Is there a bond in the 5gδg state of an electron and the charges 0.8 and 0.8?

An electron in ℝ³ has H = −½Δ − 0.8/r_A − 0.8/r_B in atomic units, with A and B fixed R apart. In ξ = (r_A+r_B)/R and η = (r_B−r_A)/R, the level that becomes 5g in the united atom, 5gδg, has axial angular momentum m = 2, no node in ξ and 2 nodes in η. With its energy E(R), does W = E + 0.64/R have a well, or dip under its limit at infinite R?

Bounds are rounded outwards (lower ones down, upper ones up), with the well's depth rounded down and distances after "good to" up. The percentage comes from the printed numbers.

At large R, 5gδg becomes the symmetric pair of n = 4 parabolic states with n₁ = 0, n₂ = 1, at −1/50. There W ≈ −1/50 − 4/(25R) − 6/R² + 90/R³ (uncertified), which attracts at long range through the charges 0.8 and −0.2 of the fragments.

With E = −2p²/R², 2r_Ar_B(H−E) is the sum of X = −∂(ξ²−1)∂ + 4/(ξ²−1) + p²(ξ²−1) − 1.6Rξ on ξ > 1 and Y = −∂(1−η²)∂ + 4/(1−η²) + p²(1−η²) on |η| < 1. X's lowest eigenvalue α and Y's third β grow with p and cancel at the level, so 5gδg lies above a trial energy exactly when α + β > 0 there. On Laguerre and Legendre series, X and Y are diagonal plus a sum of squares. Dropping the squares beyond a cut gives exact floors under α and β, and zeroing the coefficients beyond it gives ceilings.
An uncertified scan of the curve suggests three distances, and their energies the trial value W = −0.028, where p² = 0.32R + 0.014R²:
R = 30, p² ≈ 22.200: α ≥ −33.5 and β ≥ 33.6, so α + β ≥ 0.1.
R = 40, p² ≈ 35.200: α ≤ −43.0 and β ≤ 42.8, so α + β ≤ −0.2.
R = 50, p² ≈ 51.000: α ≥ −52.4 and β ≥ 54.5, so α + β ≥ 2.1.
So W is under −0.028 at 40 but above it at 30 and 50, and has a minimum between. Shorter cuts at N Laguerre and L Legendre terms of the right parity show how many that takes:
N | L | W(30) ≥ | W(40) ≤ | W(50) ≥ | well? | time
2 | 3 | −0.02926 | −0.02809 | −0.03071 | undecided | 8 ms
2 | 4 | −0.02825 | −0.02820 | −0.02723 | undecided | 7 ms
3 | 5 | −0.02781 | −0.02825 | −0.02674 | yes | 8 ms

Closer triples narrow it. W(36) is at least 5.3×10⁻⁵ under W(34) and 7.2×10⁻⁵ under W(38). W(35.8) is at least 4.0×10⁻⁷ under W(35.6) and 8.8×10⁻⁷ under W(36). W(35.76) is at least 7.9×10⁻⁹ under W(35.74) and 5.0×10⁻⁹ under W(35.78). So a minimum lies within 0.02 of 35.76, where W ≤ −0.02849.

Here are more enclosures along 5gδg. The kinetic energy T, and W's slope, which the virial theorem gives as −(W+T)/R from unrounded values, are uncertified.
R | E | W + 1/50 | T | slope
21 | [−0.05223, −0.05222] | [−0.00176, −0.00174] | 0.0477 | −0.0012
29 | [−0.04958, −0.04957] | [−0.00752, −0.00750] | 0.0373 | −0.00034
36 | [−0.04628, −0.04627] | [−0.00851, −0.00849] | 0.0282 | 8×10⁻⁶
45 | [−0.04180, −0.04179] | [−0.00758, −0.00756] | 0.0204 | 0.00016
57 | [−0.03677, −0.03676] | [−0.00555, −0.00553] | 0.0164 | 0.00016
89 | [−0.02975, −0.02974] | [−0.00256, −0.00254] | 0.0188 | 4.2×10⁻⁵
120 | [−0.02706, −0.02705] | [−0.00173, −0.00171] | 0.0196 | 1.8×10⁻⁵

To cover the gaps between these points, note that the product RE falls as R grows, with slope −T. So a floor under E at R keeps W ≥ −0.035 inwards as far as (RE + 0.64)/(−0.035):
E(120) ≥ −0.0271 gives RW ≥ −2.612, good to 75.
E(75) ≥ −0.0319 gives RW ≥ −1.7525, good to 51.
E(51) ≥ −0.0392 gives RW ≥ −1.3592, good to 39.
E(39) ≥ −0.0448 gives RW ≥ −1.1072, good to 31.7.
E(31.7) ≥ −0.0484 gives RW ≥ −0.89428, good to 25.6.
E(25.6) ≥ −0.0509 gives RW ≥ −0.66304, good to 19.
E(19) ≥ −0.0526 gives RW ≥ −0.3594, good to 10.3.
E(10.3) ≥ −0.0525 gives RW ≥ 0.09925, good to 0.
That is 8 steps. W ≥ −0.03 takes 17 steps (90 ms). W ≥ −0.0287 takes 47 steps (0.4 s).

So the least W for R ≤ 120 is in [−0.0287, −0.02849], a gap of 2.5% of the depth 0.00849 that comes next. 5gδg is bound by at least 0.00849 hartree (0.23 eV) against −1/50. Multiplying both charges by t, at R/t, multiplies E by t² and the repulsion by t³, so it stays bound for t < 1 + 0.00849×35.76/0.64, which is at least 1.47.